He⁺ in a hard sphere with a square-planar field and a magnetic field

In atomic units and without spin, H = ½(p + A)² − 2/r + 0.04(x⁴ − 6x²y² + y⁴), with A = 0.45(−y, x, 0), in the continuum ball r < 3, with ψ = 0 at its wall. Enclose E, the lowest level with L_z ≡ 1 mod 4 and even parity in z. Levels are counted within that sector.

Bounds are rounded outwards (lower ones and floors down, upper ones up). Gaps come from the printed numbers.

Split off U = 0.04(x⁴ − 6x²y² + y⁴) + 0.10125(x² + y²), which is at least −3.24 in the ball. The rest, including 0.45L_z, separates, and local energies bound its first levels:
level | orbital (m) | at least | with U = −3.24
1 | 2p (1) | 0.227 | −3.013
2 | 4f (−3) | 0.336 | −2.904
3 | 4f (1) | 2.136 | −1.104
4 | 3p (1) | 2.136 | −1.104
5 | 6h (−3) | 2.581 | −0.659
6 | 5f (−3) | 3.423 | 0.183
7 | 8k (−7) | 3.517 | 0.277
8 | 6h (1) | 4.381 | 1.141
9 | 5f (1) | 5.223 | 1.983

Try f = r(3 − r)Y(1, 1), where Y(ℓ, m) are normalized spherical harmonics with Condon–Shortley signs.
  (x⁴ − 6x²y² + y⁴)Y(1, 1) = r⁴[−(8√210/315)Y(3, −3) + (4√462/231)Y(5, 5) + (4√2310/3465)Y(5, −3)], and ⟨r⁴⟩ = 189/11.
  (x² + y²)Y(1, 1) = r²[(4/5)Y(1, 1) − (2√14/35)Y(3, 1)], and ⟨r²⟩ = 15/4.
With ⟨½p²⟩ = 7/6 and ⟨1/r⟩ = 7/12, E ≤ 7/6 − 7/6 + 0.45 + 0.30375 ≤ 0.754, and the variance is 1.146. Temple's bound E ≥ ⟨H⟩ − variance/(ρ − ⟨H⟩) needs a floor ρ under level 2 but above ⟨H⟩, and −2.904 is too low.

To raise it, replace U by sU − 3.24(1 − s), so that every level rises with s. A floor ρ for one level then stays valid at larger s. There, each negative root of (H − ρ)v = μ(H − ρ)²v in a basis gives a floor ρ + 1/μ for one of the levels below (Lehmann). With 168 polynomials, and each s chosen beforehand from their Ritz values:
s | floor used | new floors, from level 1 | seconds, given the matrices
0.2 | 1.983 for level 9 | −2.333, −2.176, −0.423, −0.398, 0.053, 0.867, 1.055, 1.839 | 0.1
0.35 | 1.839 for level 8 | −1.830, −1.629, 0.086, 0.128, 0.585, 1.366, 1.649 | 0.01
0.4 | 1.649 for level 7 | −1.663, −1.447, 0.256, 0.303, 0.763, 1.531 | 0.009
0.6 | 1.531 for level 6 | −0.998, −0.722, 0.933, 0.999, 1.469 | 0.009
0.7 | 1.469 for level 5 | −0.667, −0.362, 1.270, 1.346 | 0.01
1 | 1.270 for level 3 | 0.322, 0.710 | 0.01
With ρ = 0.710 as the floor for level 2, the single function f still gives nothing. Four orthogonal functions, each normalized, do better:
function | row of H | row of H² | coefficient
r(3 − r)Y(1, 1) | 0.7538, 0.8297, −0.3168, −0.0942 | 1.7142, 4.5621, −1.1432, −1.5233 | 15
r(3 − r)(r − 15/8)Y(1, 1) | 0.8297, 2.8716, −0.3155, −0.2773 | 4.5621, 17.4371, −2.5864, −4.3421 | −3
r³(3 − r)Y(3, −3) | −0.3168, −0.3155, 1.2562, 1.5846 | −1.1432, −2.5864, 7.6845, 23.5203 | 7
r³(3 − r)(r − 9/4)Y(3, −3) | −0.0942, −0.2773, 1.5846, 5.4346 | −1.5233, −4.3421, 23.5203, 84.5309 | −2
That mixture has ⟨H⟩ ≈ 108.7472/287 ≈ 0.3789, ⟨H²⟩ ≈ 95.9852/287 ≈ 0.3344 and variance 0.191, so −0.20 ≤ E ≤ 0.38.

Lehmann's lower bound is Temple's for the best mixture. Here it and Ritz's upper bound use polynomials in r, x, y and z that vanish at the wall, and Δ ≈ 0.387 is the distance to level 2.
degree | functions | Lehmann from 0.710 | Ritz | gap/Δ | seconds, given the matrices
2 | 1 | no bound | 0.754 | – | 0.003
3 | 2 | −0.7 | 0.5 | 3.1 | 0.004
4 | 5 | 0.15 | 0.39 | 0.62 | 0.003
5 | 8 | 0.21 | 0.35 | 0.36 | 0.005
6 | 14 | 0.271 | 0.335 | 0.17 | 0.003
8 | 30 | 0.3216 | 0.3272 | 0.014 | 0.005
10 | 55 | 0.32232 | 0.32303 | 0.0018 | 0.005
12 | 91 | 0.32278 | 0.32295 | 4.4e-4 | 0.007
15 | 168 | 0.322866 | 0.322886 | 5.2e-5 | 0.02
The first floor, −2.904, is below E itself.

The best function has ⟨x⁴ − 6x²y² + y⁴⟩ ≈ −5.29 (f has 0) and ⟨x² + y²⟩ ≈ 2.58 (f has 3.00), and its largest weights are 0.7447 on Y(1, 1), 0.2510 on Y(3, −3), 0.0030 on Y(7, −7), 9.4e-4 on Y(5, 5) and 2.2e-4 on Y(3, 1) (uncertified).

Scaling the applied fields:
factor | steps in s | level 2's floor before | after | lower | upper
0.1 | 1 | 1.227 | 1.550 | −0.17543 | −0.17542
0.3 | 1 | 0.309 | 1.299 | −0.07150 | −0.07149
0.7 | 3 | −1.527 | 0.891 | 0.16741 | 0.16742
1 | 6 | −2.904 | 0.710 | 0.32286 | 0.32289
At factor 1.3 no bound was found.